Consistent marginals for the chain of Heisenberg dimers with Ising links in a field

Each cell n ∈ ℤ has two spins ½, with Pauli matrices (Xₙ, Yₙ, Zₙ) and (X′ₙ, Y′ₙ, Z′ₙ), and

H = Σₙ [XₙX′ₙ + YₙY′ₙ + ZₙZ′ₙ + X′ₙXₙ₊₁ − Zₙ − Z′ₙ].

Bound the ground-state energy per cell, e, by requiring a cluster's density matrix to look translation invariant.

Gaps and percentages come from the printed, rounded numbers, unless stated otherwise.

On the consecutive sites 1, 1′, 2, 2′, 3, 3′ (written 1…3′), sharing each term equally among its copies gives

K = (1/3) (X₁X′₁ + X₂X′₂ + X₃X′₃ + Y₁Y′₁ + Y₂Y′₂ + Y₃Y′₃ + Z₁Z′₁ + Z₂Z′₂ + Z₃Z′₃) + (1/2) (X′₁X₂ + X′₂X₃) − (1/3) (Z₁ + Z₂ + Z₃ + Z′₁ + Z′₂ + Z′₃),

whose translates add up to H. The sectors of K begin at −2.899 for even parity of the number of steps down from all spins up and −3.21883 for odd. So e ≥ −3.2189 (bounds are verified and rounded outwards). Averaged over translations, the true state has the same reduced density matrix (marginal) on sites 1…2′ and on 2…3′, and minimizing ⟨K⟩ under that condition raises the bound to −3.1871. To see what matters, each row below requires one more operator to have the same mean on all its copies in the cluster. Each was picked for its gain and simplicity, from up to 13 tried at that step.

operator | copies' means in the previous optimal density matrix | e ≥ | part of the full gain so far | lost if only this row is dropped (from unrounded values)
YₙY′ₙ | −0.889, −0.813, −0.889 | −3.1928 | 82% | 82%
Zₙ | 0.12, 0.05, −0.02 | −3.1909 | 88% | 5%
Y′ₙZₙ₊₁Y′ₙ₊₁ | −0.044, −0.091 | −3.1900 | 91% | 7%
YₙZ′ₙYₙ₊₁ | −0.101, −0.049 | −3.1890 | 94% | 7%
Z′ₙ | 0.055, 0.034, 0.061 | −3.1875 | 99% | 5%

The multipliers of these conditions add terms that cancel between translates. Rounded, they give the certificate

K′ = 0.35 X₁X′₁ + 0.3 X₂X′₂ + 0.35 X₃X′₃ − 0.05 Y₁Y′₁ + 1.1 Y₂Y′₂ − 0.05 Y₃Y′₃ + 0.35 Z₁Z′₁ + 0.3 Z₂Z′₂ + 0.35 Z₃Z′₃ + 0.5 X′₁X₂ + 0.5 X′₂X₃ − 0.25 Z₁ − 0.45 Z₂ − 0.3 Z₃ − 0.3 Z′₁ − 0.45 Z′₂ − 0.25 Z′₃ + 0.1 Y′₁Z₂Y′₂ − 0.1 Y′₂Z₃Y′₃ − 0.1 Y₁Z′₁Y₂ + 0.1 Y₂Z′₂Y₃.

The sectors of K′ begin at −3.080 for even parity and −3.1877 for odd. So e ≥ −3.1877. The last row's −3.1875 uses the multipliers before rounding, and the full −3.1871 uses all the conditions, in separate certificates.

Matrix-product states of bond dimension χ give e ≤ −3.144 (χ = 2) and −3.150 (χ = 4 to 32). The best product state found has −2.333, so the correlation energy is about 0.817. The table's three lower bounds impose no condition, equal means for the terms of H, and equal marginals. The gap from the third to −3.150 is given relative to the correlation energy.

best cluster tried of each length | states | no condition | terms of H | marginals | gap | time
1, 1′, 2 | 8 | −3.756 | −3.302 | −3.302 | 19% | 0.01 s
1…2′ | 16 | −3.273 | −3.268 | −3.268 | 14% | 0.01 s
1…3 | 32 | −3.528 | −3.200 | −3.189 | 4.8% | 0.02 s
1…3′ | 64 | −3.2189 | −3.1905 | −3.1871 | 4.5% | 0.03 s
1…4 | 128 | −3.425 | −3.173 | −3.166 | 2.0% | 0.08 s
1…4′ | 256 | −3.199 | −3.170 | −3.166 | 2.0% | 0.6 s

Hence −3.166 ≤ e ≤ −3.150. The lower bound comes from the marginals on sites 1…4′, by a separate certificate that is not printed. On sites 1…4′, operators outside H close 20% of the gap left at −3.170.

uncertified mean | optimum on 6 spins | on 8 | trial state
XₙX′ₙ | −0.986 | −0.986 | −0.989
YₙY′ₙ | −0.864 | −0.875 | −0.898
ZₙZ′ₙ | −0.850 | −0.861 | −0.887
X′ₙXₙ₊₁ | −0.400 | −0.362 | −0.312
Zₙ | 0.043 | 0.041 | 0.032
Z′ₙ | 0.043 | 0.041 | 0.032
Y′ₙZₙ₊₁Y′ₙ₊₁ | −0.078 | −0.067 | −0.065
YₙZ′ₙYₙ₊₁ | −0.078 | −0.067 | −0.065

The optimum has entropy under 0.01 bits on sites 1…3′ but 0.39 on 1…2′, a drop that no translation-invariant state can have. On 1…4′ the drop is 0.37 bits.

With coefficient g on O = Zₙ + Z′ₙ, equal marginals within sites 1…4 and freshly optimized trial states with χ ≤ 16 give:

g | e ≥ | e ≤ | product state | gap | ⟨O⟩ at the optimum | in the trial state
−0.25 | −3.1372 | −3.1281 | −2.0208 | 0.82% | 0.011 | 0.009
−0.5 | −3.1415 | −3.1316 | −2.0833 | 0.94% | 0.024 | 0.020
−1 | −3.166 | −3.150 | −2.333 | 2.0% | 0.082 | 0.065
−1.5 | −3.255 | −3.237 | −2.750 | 3.7% | 0.344 | 0.421
−2 | −3.575785 | −3.575709 | −3.333333 | 0.031% | 0.929 | 0.929